The transverse-field Ising model on a polyhedron of 12 triangles and 1 quadrilateral, at Γ = 4

With Pauli matrices on 9 sites, H = C − Γ Σ Xᵢ and C = Σ J ZᵢZⱼ over 20 bonds:
J = 2 on 2–3, 3–4, 7–9
J = 1 on 1–6, 2–6, 4–6, 5–6, 5–9, 6–7, 6–8, 8–9
J = −1 on 1–2, 1–4, 2–8, 2–9, 3–9, 4–5, 4–9, 5–7, 7–8
Bound the lowest energy E₀.

Bounds are rounded outwards (lower ones down, upper ones up), and the values g(b) are rounded down before they are summed. Errors come from the printed bounds.

C is least, −19, in 2 configurations, such as {1,2,4,5,7,8} down, which frustrates 2–9, 4–9. So −19 − 9×4 = −55 ≤ E₀ ≤ −36, the energy with every X = 1. Give each site half of its bonds' energy, of size at most ½Σ|J|. Xᵢ anticommutes with that, so E₀ ≥ −√(4² + 1.5²) − 2×√(4² + 2²) − 2×√(4² + 2.5²) − 3×√(4² + 3²) − √(4² + 3.5²) ≥ −42.966.

No off-diagonal element is positive, so E₀ ≥ min Hψ/ψ over configurations, for any ψ > 0 (Barta). Take ψ = r^(C/2) with r = 0.888. If flipping site i raises C by 2bᵢ, then Hψ/ψ = Σ g(bᵢ) with g(b) = −b/2 − 4×0.888ᵇ, which is at least −5.242 at b = 7, −4.962 at 6, −4.709 at 5, −4.488 at 4, −4.301 at 3, −4.155 at 2, −4.052 at 1, −4 at 0, −4.005 at −1, −4.073 at −2, −4.213 at −3, −4.433 at −4, −4.745 at −5, −5.158 at −6, −5.687 at −7. The worst configuration at each value of C:
C | configurations | down spins of the worst | Hψ/ψ
−19 | 2 | {1,2,4,5,7,8} | g(6) + 2g(5) + 4g(4) + 2g(3) ≥ −40.934
−13 | 4 | {3,6} | 3g(6) + 2g(3) + 2g(2) + g(1) + g(−3) ≥ −40.063
−11 | 18 | {1,2,5,7,8} | 2g(5) + 3g(4) + g(2) + 2g(1) + g(−4) ≥ −39.574
−9 | 18 | {1…5,7,8} | g(6) + g(5) + 2g(4) + g(3) + g(1) + 2g(0) + g(−5) ≥ −39.745
−7 | 18 | {1,2,4…8} | g(5) + 2g(3) + 4g(2) + g(1) + g(−6) ≥ −39.141
−5 | 50 | {5,7,8} | g(7) + g(5) + 2g(2) + g(1) + g(0) + 2g(−2) + g(−3) ≥ −38.672
−3 | 54 | {1,5,7,8} | g(7) + g(5) + 3g(2) + g(−1) + g(−3) + 2g(−4) ≥ −39.5
−1 | 82 | {2,3,6} | g(6) + g(4) + g(2) + 2g(1) + g(0) + g(−1) + g(−5) + g(−6) ≥ −39.617
1 | 96 | {1…5,8} | g(4) + g(3) + 2g(2) + 2g(0) + g(−3) + 2g(−5) ≥ −38.802
3 | 60 | {1…8} | g(3) + 2g(2) + 2g(1) + 2g(−2) + g(−5) + g(−6) ≥ −38.764
5 | 50 | {2,3,4,5,7} | g(4) + g(3) + g(2) + g(−1) + g(−2) + g(−3) + 2g(−4) + g(−5) ≥ −38.846
7 | 26 | {2,3,4,5,8} | 3g(2) + 2g(−2) + 2g(−3) + 2g(−5) ≥ −38.527
9 | 14 | {1,2,3,4,6} | 2g(1) + 3g(0) + 2g(−4) + g(−5) + g(−7) ≥ −39.402
11 | 14 | {2,3,4,6} | g(2) + g(1) + 2g(0) + g(−1) + g(−5) + 2g(−6) + g(−7) ≥ −40.96
13 | 4 | {2,3,4,6,7} | g(0) + 2g(−1) + 2g(−2) + g(−3) + g(−5) + 2g(−6) ≥ −39.43
15 | 2 | {2,3,4} | g(−1) + 3g(−2) + g(−3) + 2g(−4) + g(−5) + g(−7) ≥ −39.735
So Barta's bound is E₀ ≥ −40.96.

The eigenvector certifies −38.08540 ≤ E₀ ≤ −38.08539. It has mean X ≈ 0.93, and weight ≈ 0.055 on the 2 minima of C. Optimized Barta and Rayleigh bounds, with sizes counted after symmetry, and errors from that upper end relative to the 2.08539 that it gains below −36:
  log ψ ∝ C (1 parameter): −40.939 (137%) and −38.017 (3.3%)
  a weight per bond (12 parameters, 0.1 s): −39.645 (75%) and −38.039 (2.2%)
  + ZᵢZⱼ at distance 2 (24 parameters, 0.1 s): −38.348 (13%) and −38.0842 (0.057%)
  + any function of each bᵢ (44 parameters, 0.2 s): −38.158 (3.5%) and −38.08520 (<0.01%)
Minimizing ⟨H⟩ subject only to ⟨O†O⟩ ≥ 0 needs no enumeration. It gives −38.213 (6.1%; 79 moments) with O spanned by 1 and single Paulis, −38.213 (6.1%; 207 moments) with bond ZZ too and −38.0870 (0.077%; 1426 moments, 2 s) with all bond strings.

The two simple lower bounds at other fields, each retuned, with wC shared out among the sites and the rest bounded by C's minimum:
Γ | w | anticommutation ≥ | r | Barta ≥ | E₀ ≤
0.25 | 0.15 | −20.30 | 0.58 | −19.26 | −19.06
1 | 0.55 | −24.18 | 0.727 | −21.44 | −20.12
3 | 1 | −35.72 | 0.859 | −33.35 | −30.06
10 | 1 | −93.04 | 0.9515 | −92.04 | −90.74